Bounds on ground-state correlations in the Kondo lattice model on the ladder with decorated rungs at n = 1/2

Spin-½ electrons move on an infinite one-dimensional lattice with sites A, B and C in each cell. Each site i also has a localized spin ½, labelled i′. Each cell's bonds, with the far end's cell offset in brackets, are of two types:
  α (legs): A–A(1), C–C(1)
  β (rungs): A–B, B–C
Coordination numbers are 3 for A and C, and 2 for B.

  H = −Σ_bonds t T_ij + Σ_sites J_K S_i·S_i′,

with T_ij = Σ_σ (c†_iσ c_jσ + h.c.), n_i = n_i↑ + n_i↓ and S_i the spin at i. Here t = 1 and J_K = −2. There are n = 1/2 electrons per site, or 3/2 per cell, and e is the ground-state energy per site. What can be proved about ⟨S(B0)·S(B0′)⟩ and ⟨T(A0,B0)⟩ and about other local means, in any ground state averaged over the translations and point symmetries of H? Sites are named by position, so B1 is site B of cell 1.

Bounds and proved ranges are rounded outwards (lower ends down, upper ends up), and a tiny safety margin can shift even round values. Percentages and ratios come from the printed numbers.

Averaging also over spin rotations changes none of the means bounded here. The state's expectation values (moments) have the given density, and obey four more kinds of constraint. Minimizing and maximizing a mean over all symmetric moments that do so is a semidefinite program, whose dual certifies the range.

Positivity: ⟨O†O⟩ ≥ 0 for every O on one bond, and for all linear combinations of the following. Operators are taken from windows: those of radius 0 to 2, counted in bonds, around the site A0 hold 1, 4 and 9 sites. The largest supplies c_i; {b_i, S_i′ c_i}. That of radius 1 supplies S_i; {n_i, n_i², S_i S_i′}; c_i c_i; c†_i c_j; c_i c_j; ñ_i c_j; S_i c_j; c†_i c_j c_j; S_i S_j; c†_i c_j c_k. Here a pair i, j is a bond; a triple i, j, k is any three connected sites; ñ_i = n_i − 1; b_iσ = (2n_i,−σ − 1)c_iσ. Adjoints and all spin components are included, and an index may be primed. These involve 818 moments and give e ≥ −1.2238.

Energy: a ground state lies below every trial state. Uncorrelated sites, filled at random so as to minimize just the on-site terms, have energy −0.25. A Fermi sea among frozen local spins (hardly any net spin) gives e ≤ −1.1154. Matrix-product states of bond dimension 16, 40 and 100 give e ≤ −1.0716, −1.1154 and −1.1293. So the moments' energy is held below −1.1293.

Stationarity: ⟨[H, O]⟩ = 0 for every number-conserving O. A search among O of low degree gave 42 independent equations with no new moments, raising the bound to −1.2225. An example follows. We write S_ij = ½ c†_i σ c_j + h.c. (σ being the Pauli matrices).
O = Σ_σ c†_iσ c_jσ − h.c., with i = B0, j = A0, gives after merging equivalent terms
  −2⟨n(A0)⟩ + 2⟨n(B0)⟩ − ⟨T(A0,C0)⟩ + 2⟨T(B0,A1)⟩ + 2⟨S(A0′)·S(A0,B0)⟩ − 2⟨S(B0′)·S(A0,B0)⟩ = 0.
From the best trial state's unrounded means these terms are about −1.16, 0.69, −0.16, 0.68, 0.13 and −0.18, which cancel to two decimals. Without stationarity, the moments found at the lowest and highest ⟨S(B0)·S(B0′)⟩ make it 0.32 and 0.84.

Stability: the state is a ground state of H − μN for some chemical potential μ, so ⟨O†[H − μN, O]⟩ ≥ 0. This is imposed for linear combinations of one-site operators from the window of radius 1. Since μ is unknown, they have to conserve N. For Hermitian O it is the sum rule ⟨[O, [H, O]]⟩ ≥ 0, and with d_i = n_i↑ n_i↓ and X_ij = Σ_σ (c†_iσ c_jσ + h.c.) n_i,−σ:
  O = n(B0) gives 2⟨T(A0,B0)⟩ ≥ 0;
  O = d(B0) gives 2⟨X(B0,A0)⟩ ≥ 0;
  O = Sᶻ(B0) gives 0.5⟨T(A0,B0)⟩ + (4/3)⟨S(B0)·S(B0′)⟩ ≥ 0.

The table has the proved ranges as constraints are added, and then as some are weakened again.
constraints | ⟨S(B0)·S(B0′)⟩ | ⟨T(A0,B0)⟩ | seconds
single bonds and energy | −0.414 to 0.221 | 0.007 to 1.061 | 0.2
positivity and energy | −0.084 to 0.172 | 0.369 to 1.001 | 4
+ stationarity | −0.047 to 0.146 | 0.426 to 0.966 | 4
+ stability | 0.019 to 0.146 | 0.426 to 0.966 | 4
all four, with the mean-field ceiling −1.1154 | 0.017 to 0.151 | 0.399 to 0.976 | 5
no energy ceiling | −0.001 to 0.237 | −0.001 to 1.044 | 4
no energy ceiling and no stability | −0.666 to 0.240 | −1.061 to 1.061 | 4
For ⟨S(B0)·S(B0′)⟩, stationarity narrows the range by 25%, and stability then narrows it by 34%. With no ceiling it is 1.9 times as wide, and there stability cuts 74% of the range. For ⟨T(A0,B0)⟩, stationarity narrows the range by 15%. With no ceiling it is 1.9 times as wide, and there stability cuts 51% of the range.

With all constraints, and P_ij = c†_i↑ c†_i↓ c_j↓ c_j↑ + h.c., the proved ranges are these, beside uncertified values.
mean | bonds apart | proved range | best trial state | mean field
⟨n(B0)⟩ | 0 | 0.176 to 0.617 | 0.343 | 0.343
⟨n(A0)⟩ | 0 | 0.441 to 0.662 | 0.578 | 0.579
⟨d(B0)⟩ | 0 | 0.000 to 0.126 | 0.016 | 0.012
⟨d(A0)⟩ | 0 | 0.013 to 0.122 | 0.066 | 0.066
⟨T(A0,B0)⟩ | 1 | 0.426 to 0.966 | 0.637 | 0.646
⟨T(A0,A1)⟩ | 1 | 0.459 to 1.065 | 0.825 | 0.831
⟨S(B0)·S(B0′)⟩ | 0 | 0.019 to 0.146 | 0.066 | 0.066
⟨S(A0)·S(A0′)⟩ | 0 | 0.043 to 0.125 | 0.083 | 0.066
⟨S(A0)·S(B0)⟩ | 1 | −0.135 to 0.026 | −0.028 | −0.019
⟨S(A0′)·S(B0′)⟩ | 1 | −0.732 to 0.250 | 0.072 | 0.213
⟨S(A0)·S(A1)⟩ | 1 | −0.154 to 0.034 | −0.066 | −0.072
⟨S(A0′)·S(A1′)⟩ | 1 | −0.495 to 0.250 | −0.009 | −0.122
⟨S(A0′)·S(A2′)⟩ | 2 | −0.740 to 0.250 | −0.217 | −0.005
⟨n(A0) n(B0)⟩ | 1 | 0.020 to 0.290 | 0.134 | 0.125
⟨n(A0) n(A1)⟩ | 1 | 0.068 to 0.421 | 0.243 | 0.243
⟨P(A0,B0)⟩ | 1 | −0.069 to 0.162 | 0.035 | 0.031

The sign of the spin correlation is ferromagnetic for ⟨S(B0)·S(B0′)⟩ and ⟨S(A0)·S(A0′)⟩, and left open for ⟨S(A0)·S(B0)⟩, ⟨S(A0′)·S(B0′)⟩, ⟨S(A0)·S(A1)⟩, ⟨S(A0′)·S(A1′)⟩ and ⟨S(A0′)·S(A2′)⟩. The ranges exclude none of the mean-field values. The energy itself is known to 11% of the 0.8793 gained over the uncorrelated sites: −1.2225 ≤ e ≤ −1.1293.